A Delsarte–Yudin test of orthogonal simplices with 3, 6 and 6 vertices as a ground state of 1/r³ on S¹¹

N = 15 classical particles lie on the unit sphere in ℝ¹², and r is the chord between two. The energy E sums 1/r³ over all 105 pairs, and E₀ is its minimum. The candidate is the vertices of regular simplices of 3, 6 and 6 points, centred at 0 in mutually orthogonal subspaces.

Bounds are rounded outwards (lower ones down, upper ones up). Unlike other decimals, differences from a bound (also as percentages) use its printed value.

The simplices contain 3 pairs with inner product −1/2 and 30 pairs with inner product −1/5, and the other 72 pairs are orthogonal.

With t = x·y = 1 − r²/2, a pair has f(t) = 1/(2 − 2t)^(3/2). The zonal polynomials of S¹¹ are P₁ = t, P₂ = (12t² − 1)/11, P₃ = (14t³ − 3t)/11, P₄ = (224t⁴ − 84t² + 3)/143, P₅ = (288t⁵ − 160t³ + 15t)/143, … Decimals are calculated from unrounded values, and then rounded.
t | partners n (mean) | f | P₂ | P₃ | P₄ | P₅
−1/2 | 2/5 | 0.19245 | 2/11 | −1/44 | −4/143 | 7/286
−1/5 | 4 | 0.268957 | −13/275 | 61/1375 | −1/89375 | −5663/446875
0 | 48/5 | 0.353553 | −1/11 | 0 | 3/143 | 0
So E/N = ½ Σ n f = 2.27346. The candidate's structure factors S_k = 1 + Σ n P_k are S₁ = 0, S₂ = 3/275, S₃ = 3213/2750, S₄ = 106371/89375, S₅ = 428598/446875, so it's a 1-design. Any configuration's S_k are sums of squares, and for h = Σ c_k P_k,
2E/N = 15c₀ − h(1) + Σ n (f − h) + Σ_(k≥1) c_k S_k.
A bound needs h ≤ f and c₁, c₂, … ≥ 0.

Interpolating f at its own −1/2, −1/2, −1/5, −1/5, 0, 0 gives Newton coefficients 0.19245, 0.19245, 0.208578, 0.206659, 0.240069, 0.269529, and h = 0.419574 + 0.704535 P₁ + 0.81719 P₂ + 0.690226 P₃ + 0.39415 P₄ + 0.133829 P₅. It proves E₀/N ≥ 1.5670, and misses the candidate by (c₂S₂ + c₃S₃ + c₄S₄ + c₅S₅)/2 ≈ 0.706.

In an ideal 2-design, the 14 partners would have Σt = −1, Σt² = 1/4. Radau quadrature puts them at −1 and the root of 52t + 3, with weights 0.2, 13.8. The divided differences of f at −1, −3/52, −3/52 are
order 0: 0.125, 0.325024, 0.325024
order 1: 0.212271, 0.460944
order 2: 0.263898
Newton's products expand as
t + 1 = 1 + P₁
(t + 1)(t + 3/52) = 11/78 + (55/52) P₁ + (11/12) P₂
So h = 0.374487 + 0.491393 P₁ + 0.241906 P₂. The slack f − h = (t + 1)(t + 3/52)² f⁽³⁾(ξ)/6 is nonnegative, like every derivative of f. Hence E₀/N ≥ (15c₀ − h(1))/2 ≈ (15 × 0.374487 − 1.10779)/2, and
2.2547 ≤ E₀/N ≤ 2.2735.

These bounds differ by 0.0188, which is 2.4% of the 0.778 saved over random positions. Of the slack, 21.0% comes from t = −1/2, 44.8% from t = −1/5, 27.1% from t = 0 and 7.1% from S₂. The candidate is not a ground state: numerical descent reaches a verified E/N ≤ 2.2718, which is below the candidate's E/N by 0.0017, or 9.0% of the gap. So 2.2547 ≤ E₀/N ≤ 2.2718.

Lower degrees give 2.231 (degree 1, contacts at −0.071).